Moment hierarchy for the spin-1/2 Heisenberg model on a 3/8-depleted face-centred cubic lattice, J = (1, 1, 0.2)

Spins 1/2 sit on an infinite face-centred cubic lattice with 3/8 of its sites removed. Its 3D cell has five sites (A, B1 to B4), and B2(0,−1,0) is B2 shifted by (0,−1,0) cells. Each cell's 16 bonds form three symmetry classes:
class 1, J₁ = 1: B1–B2(0,−1,0), B1–B3(0,0,1), B2–B4(0,0,1), B3–B4(0,−1,0) (making squares)
class 2, J₂ = 1: B1–B2, B1–B3, B2–B4, B3–B4 (making squares)
class 3, J₃ = 0.2: A–B1, A–B1(−1,0,0), A–B2, A–B2(−1,0,0), A–B3, A–B3(−1,0,0), A–B4, A–B4(−1,0,0) (making one-dimensional strands)
H = Σ J Sᵢ·Sⱼ counts each bond once, with ħ = 1. Bound the ground-state energy per site, e.

Bounds and proved ranges are rounded outwards (lower ends down, upper ends up), and a tiny safety margin can shift even round values. Gaps and percentages come from the printed numbers.

Let c₁, c₂, c₃ be the means of ⟨S·S⟩ over each class. Then e = 0.8 c₁ + 0.8 c₂ + 0.32 c₃. Squares give a first bound. Their four-spin terms cancel by S×S = iS, and an unbonded pair is given its extreme S·S.
Let S be B1's spin, and L₁ the sum over B2(0,−1,0), B3(0,0,1), L₂ the sum over B2, B3 and L₃ the sum over A, A(1,0,0). For U = −3.04 S − 0.49 L₁ − 0.5 L₂ − 0.11 L₃ + iS×(0.99 L₁ + L₂ + 0.21 L₃) and V = 1.52 + S·(0.99 L₁ + L₂ + 0.21 L₃),
  0 ≤ U†·U + V² = 9.2416 + 10.0577 S·L₁ + 10.16 S·L₂ + 2.4937 S·L₃ + 0.975175 L₁² + 1.975 L₁·L₂ + 0.41965 L₁·L₃ + L₂² + 0.425 L₂·L₃ + 0.045175 L₃².
On average S·L₁ = 2c₁, S·L₂ = 2c₂, S·L₃ = 2c₃, L₁² ≤ 2, L₁·L₂ ≤ 1, L₁·L₃ ≤ 1, L₂² ≤ 2, L₂·L₃ = 4c₃ and L₃² ≤ 2, so 20.1154 c₁ + 20.32 c₂ + 6.6874 c₃ ≥ −15.67695.
Multiplying by 0.03937 gives e ≥ −0.61721 + R, with the remainder R = 0.00806 c₁ + 0.000002 c₂ + 0.05672 c₃ (rounded away from zero). Since c₁ ≥ −3/4, c₂ ≥ −3/4 and c₃ ≥ −3/4, R ≥ −0.04859. So e ≥ −0.6658.

Any state bounds e from above. These repeat a unit along the given cell vectors, perhaps with commuting or disjoint gates on top, so that interval arithmetic can evaluate them on the infinite lattice.
optimized unit | repeated by | e ≤
ten unentangled spins | (1,0,0) (0,1,1) (0,1,−1) | −0.4039
five spins with 16 commuting gates exp(−iθSᶻSᶻ), one a bond, in local axes | (1,0,0) (0,1,0) (0,0,1) | −0.5141
one 16-site and four 1-site clusters | (2,0,0) (1,−1,1) (1,−1,−1) | −0.5021
one 16-site and four 1-site clusters joined by three 4-site gates | (2,0,0) (1,−1,1) (1,−1,−1) | −0.5322

The matrix ⟨P†Q⟩ over any list of operators is positive semidefinite in every state. A ground state averaged over symmetries keeps its energy, so entries can be equated under translations and 16 point operations, and many vanish or coincide by spin symmetries and time reversal. Optimizing over the remaining entries, or moments, is a semidefinite program, whose dual certificate is verified in interval arithmetic. Lists are centred on A and B1, with 1 included, and reach is the sum of an operator's sites' distances from the centre, in bonds. For example, with A, B1, B2 as sites 0 to 2, the matrix's real part, summed over components, includes
P \ Q | S₀ | S₁ | S₂ | iS₀×S₁ | iS₀×S₂
S₀ | 3/4 | c₃ | c₃ | −c₃ | −c₃
S₁ | c₃ | 3/4 | c₂ | c₃ | 0
S₂ | c₃ | c₂ | 3/4 | 0 | c₃
iS₀×S₁ | −c₃ | c₃ | 0 | 3/8 − (1/2)c₃ | (1/2)c₂
iS₀×S₂ | −c₃ | 0 | c₃ | (1/2)c₂ | 3/8 − (1/2)c₃

rung | operators added (how many at each centre) | moments | e ≥ | relative gap to −0.5322 | uncertified c₁, c₂, c₃ | seconds
1 | Sᵢ to reach 1 (9+7) | 12 | −1.2121 | 128% | −0.750, −0.735, −0.075 | <0.1
2 | Sᵢ to reach 2 (27+27) | 50 | −1.2121 | 128% | −0.750, −0.735, −0.075 | <0.1
3 | Sᵢ·Sⱼ on bonds to reach 3 (40+36) | 161 | −0.8097 | 52% | −0.503, −0.484, −0.061 | <0.1
4 | Sᵢ×Sⱼ on bonds to reach 4 (48+52) | 481 | −0.5962 | 12% | −0.367, −0.355, −0.057 | 0.3
5 | rank-2 SᵢSⱼ on bonds to reach 3 (40+36) | 481 | −0.5962 | 12% | −0.367, −0.355, −0.057 | 0.4
6 | products of spins two steps apart to reach 2 (114+93) | 1298 | −0.5769 | 8.4% | −0.357, −0.346, −0.046 | 2
7 | three-spin products to reach 2 (112+60) | 1298 | −0.5746 | 8.0% | −0.357, −0.345, −0.042 | 3
8 | Sᵢ to reach 4 (149+145); three-spin products to reach 3 (240+180) | 4413 | −0.5665 | 6.4% | −0.352, −0.340, −0.040 | 39
Rank 2 is the symmetric traceless part of the tensor product, and pairs two steps apart get all three products. Three-spin products live on connected triples, as Sᵢ(Sⱼ·Sₖ) and Sᵢ·(Sⱼ×Sₖ). The levels of a two-arm star require 2c₁ ≥ −1, but rungs 1, 2 and 3 have −1.500, −1.500 and −1.006. Rung 4 has −0.734.

Starting from rung 7's −0.5746, each group of operators is either dropped or extended by one shell, and the extensions' gains were used to choose rung 8:
operators | e ≥ if dropped | next reach (how many) | moments | e ≥ if extended
Sᵢ | −0.5857 | 3 (71+71) | 1761 | −0.5706
Sᵢ·Sⱼ on bonds | −0.5749 | 4 (48+52) | 1435 | −0.5746
Sᵢ×Sⱼ on bonds | −0.5857 | 5 (120+122) | 2648 | −0.5702
rank-2 SᵢSⱼ on bonds | −0.5746 | 4 (48+52) | 1435 | −0.5746
products of spins two steps apart | −0.5851 | 3 (210+177) | 2031 | −0.5745
three-spin products | −0.5769 | 3 (240+180) | 1757 | −0.5694
Of the extensions that were run, that of three-spin products gains most, 0.0052 or 12% of that rung's gap. Adding Sᵢ·Sⱼ on bonds gained 0.4024 at first, but only 0.0003 of that is lost by dropping them now.

Rung 8 raises the −0.6658 worked out above to −0.5665, with a separate certificate that isn't printed. So −0.5665 ≤ e ≤ −0.5322, which is 0.1283 to 0.1626 below the unentangled state's −0.4039. Diagonalizing 20 sites with periods (2,0,0) (0,1,1) (0,1,−1) gives an uncertified −0.6038, which the lower bound rules out for the infinite lattice. Minimizing and maximizing a mean under rung 7 and e ≤ −0.5322 bounds it too.
symmetry-averaged mean | rung 8, uncertified | best trial state | proved range
c₁ | −0.352 | −0.332 | −0.458 to −0.204
c₂ | −0.340 | −0.327 | −0.453 to −0.179
c₃ | −0.040 | −0.017 | −0.153 to 0.059
S·S on A–A(1,0,0) (2 steps) | 0.248 | not run | ≥ −0.501
S·S on A–B1(0,1,0) (2 steps) | 0.035 | not run | −0.106 to 0.130
S·S on A–A(0,1,0) (3 steps) | −0.396 | not run | no restriction
S·S on A–B1(1,0,0) (3 steps) | −0.025 | not run | not run
S·S on A–B1(1,1,0) (4 steps) | 0.028 | not run | not run

At other values of J₂, rung 7 and a state with commuting gates, its repeating unit and angles chosen afresh for each row, give these bounds, beside the rung's uncertified means:
J₂ | e ≥ | e ≤ | relative gap | c₁ | c₂ | c₃ | S·S on A–A(1,0,0)
0.25 | −0.4340 | −0.3739 | 16% | −0.47 | −0.06 | −0.14 | 0.25
0.5 | −0.4610 | −0.4069 | 13% | −0.44 | −0.20 | −0.09 | 0.25
0.75 | −0.5108 | −0.4565 | 12% | −0.40 | −0.29 | −0.06 | 0.25
1.25 | −0.6475 | −0.5801 | 12% | −0.32 | −0.38 | −0.03 | 0.25
1.5 | −0.7265 | −0.6500 | 12% | −0.29 | −0.41 | −0.02 | 0.25
2 | −0.8963 | −0.7972 | 12% | −0.24 | −0.44 | −0.02 | 0.25